The best shape of cluster for the t–Jz model on the square lattice of plaquettes at n = 7/8

Spin-½ electrons move on an infinite two-dimensional lattice with sites A, B, C and D in each cell, and the operators c are projected so that no site is doubly occupied. Each cell's bonds, with the far end's cell offset in brackets, are of two types:
  α (in plaquettes): A–B, A–C, B–D, C–D, with t = 1, Jz = 0.4
  β (between plaquettes): B–A(1,0), D–C(1,0), C–A(0,1), D–B(0,1), with t = 0.8, Jz = 0.26
Each site has four bonds.

  H = Σ_bonds [−t T_ij + Jz(Sᶻ_i Sᶻ_j − (1/4) n_i n_j)],

with T_ij = Σ_σ (c†_iσ c_jσ + h.c.), n_i = n_i↑ + n_i↓ and S_i the spin at i. There are n = 7/8 electrons per site, or 7/2 per cell, with any magnetization, and e is the ground-state energy per site.

Which of these clusters of five sites gives the highest lower bound on e? Sites are named by position, so B10 is site B of cell (1,0).
  (a) B01 C10 A11 B11 A21
  (b) B00 D00 B01 A10 A11
  (c) A00 B00 D00 C10 A11
  (d) B00 C00 D00 A01 C10
  (e) B00 C00 D00 B01 C10
  (f) A00 B00 C00 A01 B01
  (g) B00 D00 B01 A10 C10
  (h) A00 B00 D00 A10 C10
  (i) A00 B00 C00 D00 A01

Bounds are rounded outwards (lower ones down, upper ones up), and a tiny safety margin can shift even round values. Gaps come from the printed numbers.

Averaging a ground state over the lattice's symmetries keeps its energy and gives equivalent terms equal means. All sites are equivalent. So if a cluster operator h has the same total coefficient, for each type of term, as one cell of H − μ Σ n_i, then 4e − 3.5μ = ⟨h⟩, which is at least the lowest level λ of h over all sectors of particle number and Sᶻ. Each bound has its own best μ, and a cluster's means refer to a mixture of the lowest states of h with the right density. A cell has four α bonds and four β bonds, so with the sites numbered as listed, equal weights are:
cluster | bonds | shape | weight of a bond (α, β) | of a site
(a) | α 34, β 13 23 45 | tree | 4, 4/3 | 4/5
(b) | α 12, β 14 23 35 | path | 4, 4/3 | 4/5
(c) | α 12 23, β 34 45 | path | 2, 2 | 4/5
(d) | α 13 23, β 24 35 | tree | 2, 2 | 4/5
(e) | α 13 23, β 34 35 | star | 2, 2 | 4/5
(f) | α 12 13 45, β 34 | path | 4/3, 4 | 4/5
(g) | α 12 45, β 14 23 25 | 4-ring, one dangling site | 2, 4/3 | 4/5
(h) | α 12 23 45, β 24 35 | 4-ring, one dangling site | 4/3, 2 | 4/5
(i) | α 12 13 24 34, β 35 | 4-ring, one dangling site | 1, 4 | 4/5

Upper bounds come from trial states. Uncorrelated sites, filled at random, have energy about −0.1263. A Fermi sea with one fixed spin direction on each site in a tripled cell (a net spin of 0.29 per site, densities that differ by up to 0.18 on equivalent sites) gives e ≤ −0.4947. Separate strips holding 7/8 of the bonds, in matrix-product states of bond dimension 120, give e ≤ −0.5109. A gap is the distance from a lower bound to −0.5109, relative to the energy −0.1263 + 0.5109 = 0.3846 gained over the uncorrelated sites.

Each bound is at its best μ. N lists the particle numbers in one optimal mixture, with uncertified probabilities.
cluster | equal weights | optimized weights | gap | N | seconds
(a) | −0.8618 | −0.6813 | 44% | 4 (0.625), 5 (0.375) | 0.2
(b) | −0.8544 | −0.6976 | 49% | 4 (0.625), 5 (0.375) | 0.2
(c) | −0.7276 | −0.6976 | 49% | 4 (0.625), 5 (0.375) | 0.2
(d) | −0.7390 | −0.6669 | 41% | 4 (0.625), 5 (0.375) | 0.4
(e) | −0.7437 | −0.6566 | 38% | 4 (0.625), 5 (0.375) | 0.2
(f) | −0.7966 | −0.6976 | 49% | 4 (0.625), 5 (0.375) | 0.2
(g) | −0.6967 | −0.6620 | 39% | 4 (0.625), 5 (0.375) | 0.4
(h) | −0.6882 | −0.6588 | 38% | 4 (0.625), 5 (0.375) | 0.3
(i) | −0.7689 | −0.6622 | 39% | 4 (0.625), 5 (0.375) | 0.2

Cluster (e) is best after optimization, while with equal weights (h) is best. More bonds do not settle it: (g) has 5, against 4 in (e). Reweighting helps (a) most, by 0.1805.

The weights of (f), at μ = 2.94, round to
  h = −1.64 T_12 − 0.82 T_13 − 1.54 T_45 − 3.2 T_34 + 0.35 Sᶻ_1 Sᶻ_2 + 0.66 Sᶻ_1 Sᶻ_3 + 0.59 Sᶻ_4 Sᶻ_5 + 1.04 Sᶻ_3 Sᶻ_4 + 0.61 n_1 n_2 − 0.65 n_1 n_3 − 0.36 n_4 n_5 − 0.26 n_3 n_4 − 2.17 n_1 − 2.17 n_2 − 2.68 n_3 − 3.71 n_4 − 1.03 n_5.
With 0, 1, 2, … electrons the lowest levels are about 0.00, −6.75, −10.76, −12.66, −13.080, −13.080. The proved minimum gives e ≥ [−13.0801 + 2.94 × 3.5]/4 ≥ −0.6976.

The weights of (h), at μ = 2.63, round to
  h = −1.84 T_12 − 1.43 T_23 − 0.73 T_45 − 2.16 T_24 − 1.04 T_35 + 0.5 Sᶻ_1 Sᶻ_2 + 0.93 Sᶻ_2 Sᶻ_3 + 0.17 Sᶻ_4 Sᶻ_5 + 0.88 Sᶻ_2 Sᶻ_4 + 0.16 Sᶻ_3 Sᶻ_5 − 0.7 n_1 n_2 − 0.24 n_2 n_3 + 0.54 n_4 n_5 − 0.76 n_2 n_4 + 0.5 n_3 n_5 − 0.75 n_1 − 3.06 n_2 − 2.21 n_3 − 2.14 n_4 − 2.36 n_5.
The levels are about 0.00, −5.81, −9.42, −11.06, −11.840, −11.840. The proved minimum gives e ≥ [−11.8403 + 2.63 × 3.5]/4 ≥ −0.6589. A separate certificate, not shown, has less rounded coefficients, and its own minimum over all particle numbers gives −0.6588.

For (e), at μ = 2.61, h is the sum over rows of the coefficient times the average of the operators.
operators | equal share | mean at equal shares (uncertified) | optimized coefficient, rounded
n_i, total −10.44:
  n_1, n_2 | 2/5 | 0.90 | −2.55
  n_3 | 1/5 | 0.72 | −5.87
  n_4, n_5 | 2/5 | 0.93 | −2.02
The terms that leave no choice add −4(T_13 + T_23)/2 − 3.2(T_34 + T_35)/2 + 1.6(Sᶻ_1 Sᶻ_3 + Sᶻ_2 Sᶻ_3)/2 − 0.4(n_1 n_3 + n_2 n_3)/2 + 1.04(Sᶻ_3 Sᶻ_4 + Sᶻ_3 Sᶻ_5)/2 − 0.26(n_3 n_4 + n_3 n_5)/2.
The levels are about 0.00, −7.84, −9.93, −10.89, −11.762, −11.760. The proved minimum gives e ≥ [−11.7624 + 2.61 × 3.5]/4 ≥ −0.6569. A separate certificate with less rounded coefficients gives −0.6566. Equal weights let ⟨n_4⟩ exceed ⟨n_3⟩ by 0.21, and the optimum brings both to about 0.88.

The gap 0.1457 of (e) splits among the terms of H by the difference of their uncertified means:
term | coefficient per site | mean in the bound | in the best trial state | part of the gap
T_ij on α bonds | −1 | 0.2499 | 0.2064 | 0.0435
T_ij on β bonds | −0.8 | 0.2498 | 0.1454 | 0.0835
Sᶻ_i Sᶻ_j on β bonds | 0.26 | −0.1201 | −0.0395 | 0.0210
Three smaller terms, not listed, make up −0.0022. These approximate parts add up to 0.1458.

Two shapes can share H, each adding its own λ. Pairing (e) with (i) gives −0.6565, and pairing it with (a), (b), (c), (d), (f), (g) or (h) gains nothing at this precision.

Result: −0.6565 ≤ e ≤ −0.5109, a gap of 38%. The lower bound comes from pairing (e) with (i), by a separate certificate that is not shown. The best mean-field energy found, −0.4947, is too high by 0.0162 to 0.1618.

With Jz tripled, the optimized bounds become (a) −1.1438, (b) −1.1926, (c) −1.1926, (d) −1.1245, (e) −1.0733, (f) −1.1926, (g) −1.1060, (h) −1.0970 and (i) −1.1156, so the lead is unchanged.